Blume–Capel model on the stuffed kagome lattice, with J₁, J₁′, J₂′ and D

The infinite stuffed kagome lattice consists of the integer points (x, y), of type A where x and y are both even and B elsewhere, with metric R² = x² + xy + y². Each site has a spin S = 0 or ±1, and H = Σ J SᵢSⱼ + Σ D Sᵢ², counting each pair once, with couplings labelled by symmetry class.

class | R² | example | pairs per site
1 | 1 | (0,0) to (1,0), A–B | 3/2
1′ | 1 | (1,0) to (0,1), B–B | 3/2
2′ | 3 | (−1,0) to (0,1), B–B | 3/2

Bound the ground-state energy per site, E₀, for (J₁, J₁′, J₂′, D) = (6, 3, −1, 4), (12, −3, 8, −3), (3, 3, −1, 1) and (8, 3, 1, 8).

With spatial averages Q = ⟨S²⟩ and C = ⟨SᵢSⱼ⟩, the energy per site is E = (3/2)J₁C₁ + (3/2)J₁′C₁′ + (3/2)J₂′C₂′ + (1/4)DQ_A + (3/4)DQ_B. An inequality that holds in every state of a small cluster can be averaged over all the cluster's symmetry images. That makes it a linear constraint on these moments in any configuration, periodic or not. Below, a, b, c, … are the values on a cluster's sites, in order, and brackets give the classes of their pairs. Each step adds a constraint that the last optimum violates, and minimizes E again. The steps were picked from a wider search, with the final certificate known.

For (6, 3, −1, 4), E = Q_A + 3Q_B + 9C₁ + (9/2)C₁′ − (3/2)C₂′. Term by term, E ≥ −15 at the moments (Q_A, Q_B, C₁, C₁′, C₂′) = (0, 0, −1, −1, 1).
On the pair a (−1,0), b (0,1) [types BB; in class 2′], the integer N = b−a has ⟨N⟩ = 0 and ⟨N²⟩ = 2Q_B − 2C₂′, so N(N−1) ≥ 0 gives L₁ = Q_B − C₂′ ≥ 0. It was −1 at the last optimum; now linear programming gives E ≥ −27/2 at (0, 0, −1, −1, 0).
On (1,0), (0,1) [types BB; in class 1′], a² + b² + 2ab ≥ 0 in all 3² states, so L₂ = Q_B + C₁′ ≥ 0. It was −1; now E ≥ −12 at (0, 1, −1, −1, 1).
On (0,0), (1,0) [types AB; in class 1], a² + ab ≥ 0 in all 3² states, so L₃ = Q_A + C₁ ≥ 0. It was −1; now E ≥ −11 at (1, 1, −1, −1, 1).
On the equilateral triangle a (0,0), b (1,0), c (0,1) [types ABB; ab, ac in class 1; bc in 1′], ab + ac + bc ≥ −1 in all 3³ states, so L₄ = 1 + 2C₁ + C₁′ ≥ 0. It was −2; now E ≥ −4 at (1/2, 0, −1/2, 0, 0).
On the sites of L₄, 2a² + b² + c² + 3ab + 3ac + 2bc ≥ 0 in all 3³ states, so L₅ = Q_A + Q_B + 3C₁ + C₁′ ≥ 0. It was −1; now E ≥ −3 at (0, 1, 0, −1, 1).
On (1,0), (0,1), (1,1) [types BBB; all pairs in class 1′], a² + b² + c² + 2ab + 2ac + 2bc ≥ 0 in all 3³ states, so L₆ = Q_B + 2C₁′ ≥ 0. It was −1; now E ≥ −29/10 at (1, 2/5, −2/5, −1/5, 2/5).
On the sites of L₄, b² + c² + ab + ac + 2bc ≥ 0 in all 3³ states, so L₇ = Q_B + C₁ + C₁′ ≥ 0. It was −1/5; now E ≥ −17/6 at (2/3, 2/3, −1/3, −1/3, 2/3).
The certificate is E + 17/6 = (3/2)L₁ + (17/6)L₄ + L₅ + (1/6)L₆ + (1/3)L₇, in which no term is negative. From above, a search of periodic cells suggests S = −1 where x − y ≡ 0 mod 3; S = +1 for 1; otherwise S = 0 (12-site √3×√3 cell). Per cell SᵢSⱼ sums to −6 over 18, −6 over 18 and 12 over 18 pairs, which matches the optimum, so E₀ = −17/6.
Relative to the ordering energy (a uniformly random configuration’s energy minus this one’s), 8/3 + 17/6 = 11/2, the gap went 221%, 194%, 167%, 148%, 21%, 3.0%, 1.2%, 0, and dropping one constraint reopens it to 12% (L₁), 26% (L₄), 12% (L₅), 3.0% (L₆) or 1.2% (L₇). For general couplings the multipliers are −3J₂′/2 on L₁, (3J₁ + 3J₁′ − 6J₂′ − 4D)/6 on L₄, D/4 on L₅, (12J₁′ − 6J₁ − 6J₂′ − D)/12 on L₆ and (6J₁ − 12J₁′ + 24J₂′ + 7D)/12 on L₇. Varying J₂′ alone, the proof holds for −7/6 ≤ J₂′ ≤ −2/3.

For (12, −3, 8, −3), E = −(3/4)Q_A − (9/4)Q_B + 18C₁ − (9/2)C₁′ + 12C₂′. With L₁ to L₇, E ≥ −75/2 at (1, 1, −1, 1, −1).
On (1,0), (−1,1), (0,1) [types BBB; ac, bc in 1′; ab in 2′], (2c−a−b)(2c−a−b−1) ≥ 0 gives L₈ = 3Q_B − 4C₁′ + C₂′ ≥ 0. It was −2; now E ≥ −123/4 at (1, 1, −3/4, 1/2, −1).
On (−1,0), (0,0), (0,1) [types BAB; ab, bc in 1; ac in 2′], ab + ac + bc ≥ −1 in all 3³ states, so L₉ = 1 + 2C₁ + C₂′ ≥ 0. It was −3/2; now E ≥ −69/4 at (1, 1, 0, 1/2, −1).
On the sites of L₈, ab − ac − bc ≥ −1 in all 3³ states, so L₁₀ = 1 − 2C₁′ + C₂′ ≥ 0. It was −1; now E ≥ −15 at (1, 1, 0, 0, −1).
On (1,−1), (−1,0), (0,1) [types BBB; all pairs in class 2′], ab + ac + bc ≥ −1 in all 3³ states, so L₁₁ = 1 + 3C₂′ ≥ 0. It was −2; now E ≥ −29/2 at (1, 1, −1/3, 1/3, −1/3).
The certificate is E + 29/2 = 9L₉ + (9/4)L₁₀ + (1/4)L₁₁ + (3/4)(1 − Q_A) + (9/4)(1 − Q_B). Take S = −1 at (0,0), (1,2), (0,3), (1,3); otherwise S = +1, with periods (2,0), (−2,4) (8-site cell). Per cell SᵢSⱼ sums to −4 over 12, 4 over 12 and −4 over 12 pairs, which matches the optimum, so E₀ = −29/2.
Relative to the ordering energy, −2 + 29/2 = 25/2, the gap went 184%, 130%, 22%, 4.0%, 0, and dropping one constraint reopens it to 48% (L₉), 12% (L₁₀) or 4.0% (L₁₁). The simpler choice of S = −1 on type A and S = +1 on type B has moments (1, 1, −1, 1, 1), so the certificate's nonzero term is L₁₁ = 4, and it lies (1/4)·4 = 1 above the lower bound.

For (3, 3, −1, 1), E = (1/4)Q_A + (3/4)Q_B + (9/2)C₁ + (9/2)C₁′ − (3/2)C₂′. With L₁ to L₁₁, E ≥ −65/16 at (1/4, 1, −1/4, −1/2, 1).
On the sites of L₆, ab + ac + bc ≥ −1 in all 3³ states, so L₁₂ = 1 + 3C₁′ ≥ 0. It was −1/2; now E ≥ −11/3 at (1/3, 1, −1/3, −1/3, 1).
The certificate is E + 11/3 = (3/4)L₁ + (1/4)L₃ + (17/8)L₄ + (19/24)L₁₂ + (3/4)(1 − C₂′). Take S = 0 at (0,0), (0,2); S = +1 at (2,0), (0,1), (3,1), (1,2); otherwise S = −1, with periods (2,2), (−2,4) (12-site √3×√3 cell). Per cell SᵢSⱼ sums to −6 over 18, −6 over 18 and 18 over 18 pairs, which matches the optimum, so E₀ = −11/3.
Relative to the ordering energy, 2/3 + 11/3 = 13/3, the gap went 9.1%, 0, and dropping one constraint reopens it to 3.8% (L₁), 19% (L₄) or 9.1% (L₁₂). Dropping just L₃ costs nothing. As C₁ = −1/3 + (1/2)L₄ − (1/6)L₁₂, any configuration within ε of E₀ has −1/3 − (4/19)ε ≤ C₁ ≤ −1/3 + (4/17)ε.

For (8, 3, 1, 8), E = 2Q_A + 6Q_B + 12C₁ + (9/2)C₁′ + (3/2)C₂′. With L₁ to L₁₂, E ≥ −37/28 at (1, 2/7, −1/2, 3/14, 0).
On the sites of L₃, b² + ab ≥ 0 in all 3² states, so L₁₃ = Q_B + C₁ ≥ 0. It was −3/14; now E ≥ −7/6 at (2/3, 1/3, −1/3, 0, −1/3).
On the rhombus a (0,0), b (1,0), c (−1,1), d (0,1) [types ABBB], add these lines, whose means follow the arrows:
  2a² → 2Q_A
  b² + c² + d² → 3Q_B
  3(ab + ac + ad) → 9C₁
  2(bd + cd) → 4C₁′
  2bc → 2C₂′
Over 3⁴ states the least sum is 0, so L₁₄ = 2Q_A + 3Q_B + 9C₁ + 4C₁′ + 2C₂′ ≥ 0. It was −4/3; now E ≥ −1/4 at (1, 1/2, −1/2, 0, 1/2).
On a (0,0), b (1,0), c (2,0), d (0,1), e (1,1), f (0,2) [types ABABBA], add:
  b² + d² + e² → 3Q_B
  ab + ad + bc + ce + df + ef → 6C₁
  bd + be + de → 3C₁′
Over 3⁶ states the least sum is −1, so L₁₅ = 1 + 3Q_B + 6C₁ + 3C₁′ ≥ 0. It was −1/2; now E ≥ −1/6 at (2/3, 1/3, −1/3, 0, 1/3).
The certificate is E + 1/6 = (1/2)L₁ + 2L₁₃ + L₁₄ + (1/6)L₁₅. Take S = +1 at (0,0), (0,2); S = −1 at (0,1), (3,1), (1,2); otherwise S = 0, with periods (2,2), (−2,4) (12-site √3×√3 cell). Per cell SᵢSⱼ sums to −6 over 18, 0 over 18 and 6 over 18 pairs, which matches the optimum, so E₀ = −1/6.
Relative to the ordering energy, 16/3 + 1/6 = 11/2, the gap went 21%, 18%, 1.5%, 0, and dropping one constraint reopens it to 6.1% (L₁₃), 18% (L₁₄) or 1.5% (L₁₅). Dropping just L₁ costs nothing. For general couplings the multipliers are (D − 6J₂′)/4 on L₁, (6J₁′ + 6J₂′ + 3D − 6J₁)/4 on L₇, (12J₂′ + 5D − 12J₁′)/8 on L₁₃, D/8 on L₁₄ and (6J₁ − 6J₂′ − 5D)/12 on L₁₅. Varying D alone, the proof holds for 8 ≤ D ≤ 42/5. Above 42/5 the structure is beaten by S = 0 everywhere, with moments (0, 0, 0, 0, 0).

The searches whose results were kept took 0.2 s.